Counting the bound states of a sech-type well in three-dimensional hyperbolic space

(a) A particle in three-dimensional hyperbolic space of curvature −1 has H = −∇² + V with V = −8 sech²r − 4 sech⁴r (ħ²/2m = 1), where r is the distance from a fixed point. How many levels E₀ < E₁ < … lie below the continuum among radial states? Also enclose the highest of them.
(b) As in (a), with V = −20 sech²r − 4 sech⁴r.

Bounds are rounded outwards (lower ones down, upper ones up). Gaps and percentages come from the rounded numbers as printed.

(a) All levels below are those among radial states. Here ∇²ψ = ψ″ + 2ψ′ coth r, with weight sinh²r. Put y = sech²r ∈ (0, 1], so that y′ = −2y tanh r, tanh²r = 1 − y and V = −8y − 4y². The continuum starts at 1, which is also the min–max value of any level that doesn't exist.

The Pöschl–Teller potential V₀ = −12y has levels eₙ = 1 − (2 − 2n)² for n < 1, and a continuum from 1. Since
  V − V₀ = 4y − 4y² = 4y(1 − y) ≥ 0
min–max gives E₁ ≥ 1. So there is at most one level among radial states.

The state ψ = (sech r)^a has ⟨yⁿ⁺¹⟩/⟨yⁿ⟩ = 2(a + n − 1)/(2a + 2n + 1), and kinetic energy 3a²/(2a + 1). So ⟨H⟩ = 3a²/(2a + 1) − 16(a − 1)/(2a + 1) − 16a(a − 1)/((2a + 1)(2a + 3)), which has a minimum near a = 3.01, and a = 3 gives E₀ ≤ 27/7 − 32/7 − 32/21 = −47/21 < −2.238. That is below 1, so the count among radial states is exactly one.

For real W(r), integrating ‖ψ′ + Wψ‖² by parts gives H = A†A + U, with A = d/dr + W and U = V + div W − W², where div W = W′ + 2W coth r. As A†A ≥ 0, E₀ ≥ inf U, and a number lies under U if the difference can be written with no negative term. With W = a tanh r, U = 2a − a² + (a² + a − 8)y − 4y², and inf U is largest near a = 3.00. For W = 3 tanh r,
  div W = 6 + 3y and W² = 9 − 9y
  U = −3 + 4y − 4y²
  U + 3 = 4y − 4y² = 4y(1 − y) ≥ 0
so E₀ ≥ −3.

So −3.000 ≤ E₀ ≤ −2.238, a gap of 24% of its binding energy (3.24). Numerically (uncertified) E₀ ≈ −2.2421. On the same scale the lower bound misses it by 23%, and the upper by 0.13%.

(b) Put y = sech²r ∈ (0, 1], so that y′ = −2y tanh r, tanh²r = 1 − y and V = −20y − 4y².

The Pöschl–Teller potential V₀ = −30y has levels eₙ = 1 − (4 − 2n)² for n < 2, and a continuum from 1. Since
  V − V₀ = 10y − 4y² = y(10 − 4y) ≥ 0
min–max gives E₂ ≥ 1. So there are at most two levels among radial states.

Take φ = (sech r)^(5/2) and the orthogonal χ = (y − 1/2)φ. Matrix elements are taken as (g, Hh) = ∫(g′h′ + Vgh). Averaging over the normalized φ², ⟨yⁿ⁺¹⟩/⟨yⁿ⟩ = (2n + 3)/(2(n + 3)), so ⟨y⟩ = 1/2, ⟨y²⟩ = 5/16, ⟨y³⟩ = 7/32 and ⟨y⁴⟩ = 21/128. Then
  (φ, Hφ) = ⟨25/4 − 105y/4 − 4y²⟩ = 25/4 − 105/8 − 5/4 = −65/8
  (φ, Hχ) = ⟨−25/8 + 195y/8 − 117y²/4 − 4y³⟩ = −25/8 + 195/16 − 585/64 − 7/8 = −61/64
  (χ, Hχ) = ⟨25/16 − 285y/16 + 101y²/2 − 145y³/4 − 4y⁴⟩ = 25/16 − 285/32 + 505/32 − 1015/128 − 21/32 = −19/128
  ‖χ‖² = ⟨1/4 − y + y²⟩ = 1/4 − 1/2 + 5/16 = 1/16
The Ritz values solve (E + 65/8)(E + 19/8) = 3721/256, so E₀ ≤ −21/4 − √((23/8)² + 3721/256) = −21/4 − √5837/16 < −10.025 and E₁ ≤ −21/4 + √((23/8)² + 3721/256) = √5837/16 − 21/4 < −0.474. That is below 1, so the count among radial states is exactly two.

The Pöschl–Teller potential V₀ = −3445y/144 has levels eₙ = 1 − (41/12 − 2n)² for n < 41/24, and a continuum from 1. Since
  V − V₀ + 2/25 = 2/25 + 565y/144 − 4y² = 4y(1 − y) + (2/25 − 11y/144) ≥ 0
min–max gives E₁ ≥ −145/144 − 2/25 = −3913/3600.

So −1.087 ≤ E₁ ≤ −0.474, a gap of 41% of its binding energy (1.51). Numerically (uncertified) E₁ ≈ −0.5081. On the same scale the lower bound misses it by 38%, and the upper by 2.3%.